The equation of state of the Hubbard model with correlated hopping on a two-dimensional net with four-rings, 8-rings and four sites per cell

Spin-½ electrons move on an infinite two-dimensional lattice with sites A, B, C and D in each cell. Each cell's bonds, with the far end's cell offset in brackets, are of two types:
  α: A–B, A–B(1,0)
  β: A–C, A–D, A–C(1,1), D–A(1,1)
Coordination numbers are 6 for A, and 2 for B, C and D.

  H = Σ_bonds [−t T_ij + κ(X_ij + X_ji)] + Σ_sites U d_i,

with T_ij = Σ_σ (c†_iσ c_jσ + h.c.), n_i = n_i↑ + n_i↓, d_i = n_i↑ n_i↓ and X_ij = Σ_σ (c†_iσ c_jσ + h.c.) n_i,−σ. Here t = 1, κ = 0.6 and U = 16. Let e(n) be the ground-state energy per site at n electrons per site. What do bounds on it prove about the chemical potential, the charge gap at n = 1 and phase separation?

Bounds are rounded outwards (lower ones down, upper ones up), and the lines' intercepts down. Percentages come from the printed numbers.

Lower bounds come from Anderson's argument. In a symmetry-averaged state equivalent terms have equal means, so one cell of H − μ Σ n_i has the same mean as any cluster operator h with the same total coefficient for each type of term. That mean is at least the lowest level of h over all particle numbers. The equivalent sites are C ~ D. The coefficients are optimized on the sites A00 B00 D00 C11, and then on A00 D00 A11 B11 C11 D11 B21 C22, there with T_ij and S_i·S_j allowed on further pairs (S_i the spin at i), in 13 s a point. Sites are named by position, so B10 is site B of cell (1,0). Upper bounds are from mean-field states or strips in matrix-product states of bond dimension up to 64. The gap between the two is given relative to the energy that the upper bound gains over uncorrelated sites, filled at random so as to minimize just the on-site terms.

At n = 1, with sites numbered from 1 as listed, the coefficients on four sites, at μ = 3.27, round to
  h = −2 T_12 − 4(T_13 + T_14)/2 + 1.2 X_12 + 1.2 X_21 + 2.4(X_13 + X_14)/2 + 2.4(X_31 + X_41)/2 + 16 d_1 + 16 d_2 + 32(d_3 + d_4)/2 − 3.27 n_1 − 3.27 n_2 − 6.54(n_3 + n_4)/2.
With 0, 1, 2, … electrons the lowest levels are about 0.00, −6.73, −10.67, −13.375, −13.397, −1.18, 11.41, 24.42, 37.84. The proved minimum gives e ≥ [−13.3969 + 3.27 × 4]/4 ≥ −0.0793.

The table's other lower bounds, including all those on 8 sites, come from separate certificates that are not shown. Unless stated otherwise, what follows uses the better lower bound in each row. Each certificate holds at every density, as a line of slope μ below e(n).
n | lower bound, 4 sites | lower bound, 8 sites | upper bound | uncorrelated sites | gap | the better bound's line
1/4 | −0.8661 | −0.7146 | −0.5930 | 0 | 21% | −0.4536 − 1.044n
1/2 | −1.0323 | −0.7443 | −0.6704 | 0 | 11% | −0.9138 + 0.339n
3/4 | −0.8913 | −0.6525 | −0.5981 | 0 | 9.1% | −0.9443 + 0.389n
1 | −0.0793 | −0.0394 | −0.0319 | 0 | 24% | −8.7124 + 8.673n
5/4 | 3.7929 | 3.8541 | 3.8698 | 4.0000 | 12% | −16.0472 + 15.921n
3/2 | 7.7587 | 7.8355 | 7.8549 | 8.0000 | 13% | −16.0625 + 15.932n
7/4 | 11.8267 | 11.8489 | 11.8776 | 12.0000 | 23% | −16.8004 + 16.371n
Exactly, e(0) = 0 and e(2) = 16.

Since e is convex, its slopes on either side of n lie between those of any chords to a lower and a higher density. The best chords give:
  n = 1/4: μ ≥ (−0.7146 − 0)/0.25 ≥ −2.86 and μ ≤ (−0.6704 + 0.7146)/0.25 ≤ 0.18
  n = 1/2: μ ≥ (−0.7443 + 0.5930)/0.25 ≥ −0.61 and μ ≤ (−0.5981 + 0.7443)/0.25 ≤ 0.59
  n = 3/4: μ ≥ (−0.6525 + 0.6704)/0.25 ≥ 0.07 and μ ≤ (−0.0319 + 0.6525)/0.25 ≤ 2.49
  n = 1: μ ≥ (−0.0394 + 0.5981)/0.25 ≥ 2.23 and μ ≤ (3.8698 + 0.0394)/0.25 ≤ 15.64
  n = 5/4: μ ≥ (3.8541 + 0.0319)/0.25 ≥ 15.54 and μ ≤ (7.8549 − 3.8541)/0.25 ≤ 16.01
  n = 3/2: μ ≥ (7.8355 − 3.8698)/0.25 ≥ 15.86 and μ ≤ (11.8776 − 7.8355)/0.25 ≤ 16.17
  n = 7/4: μ ≥ (11.8489 − 7.8549)/0.25 ≥ 15.97 and μ ≤ (16 − 11.8489)/0.25 ≤ 16.61
The charge gap at n = 1, the jump of the slope, is at most 15.64 − 2.23 = 13.41. Chords cannot show that it is positive.

If two densities coexist, e is linear between them. That rules out these pairs, and any that enclose them:
  0 and 1/2: mixed with weights 1/2 and 1/2, they have energy at least −0.3722, but e(1/4) ≤ −0.5930;
  1/2 and 1: mixed with weights 1/2 and 1/2, they have energy at least −0.3919, but e(3/4) ≤ −0.5981;
  3/4 and 5/4: mixed with weights 1/2 and 1/2, they have energy at least 1.6008, but e(1) ≤ −0.0319;
  1 and 3/2: mixed with weights 1/2 and 1/2, they have energy at least 3.8980, but e(5/4) ≤ 3.8698;
  3/2 and 2: mixed with weights 1/2 and 1/2, they have energy at least 11.9177, but e(7/4) ≤ 11.8776.

At a given μ the density minimizes e − μn. A line a + sn and a trial value Φ of e − μn then require a + (s − μ)n ≤ Φ.
  At μ = 2.5 the state with n = 1 reaches −2.5319, so n ≥ (−2.5319 + 0.9443)/(0.389 − 2.5) ≥ 0.75 and n ≤ (−2.5319 + 8.7124)/(8.673 − 2.5) ≤ 1.01.
  At μ = 6 the state with n = 1 reaches −6.0319, so n ≥ (−6.0319 + 0.9443)/(0.389 − 6) ≥ 0.90 and n ≤ (−6.0319 + 8.7124)/(8.673 − 6) ≤ 1.01.
  At μ = 9.5 the state with n = 1 reaches −9.5319, so n ≥ (−9.5319 + 8.7124)/(8.673 − 9.5) ≥ 0.99 and n ≤ (−9.5319 + 16.0472)/(15.921 − 9.5) ≤ 1.02.
  At μ = 13 the state with n = 1 reaches −13.0319, so n ≥ (−13.0319 + 8.7124)/(8.673 − 13) ≥ 0.99 and n ≤ (−13.0319 + 16.0472)/(15.921 − 13) ≤ 1.04.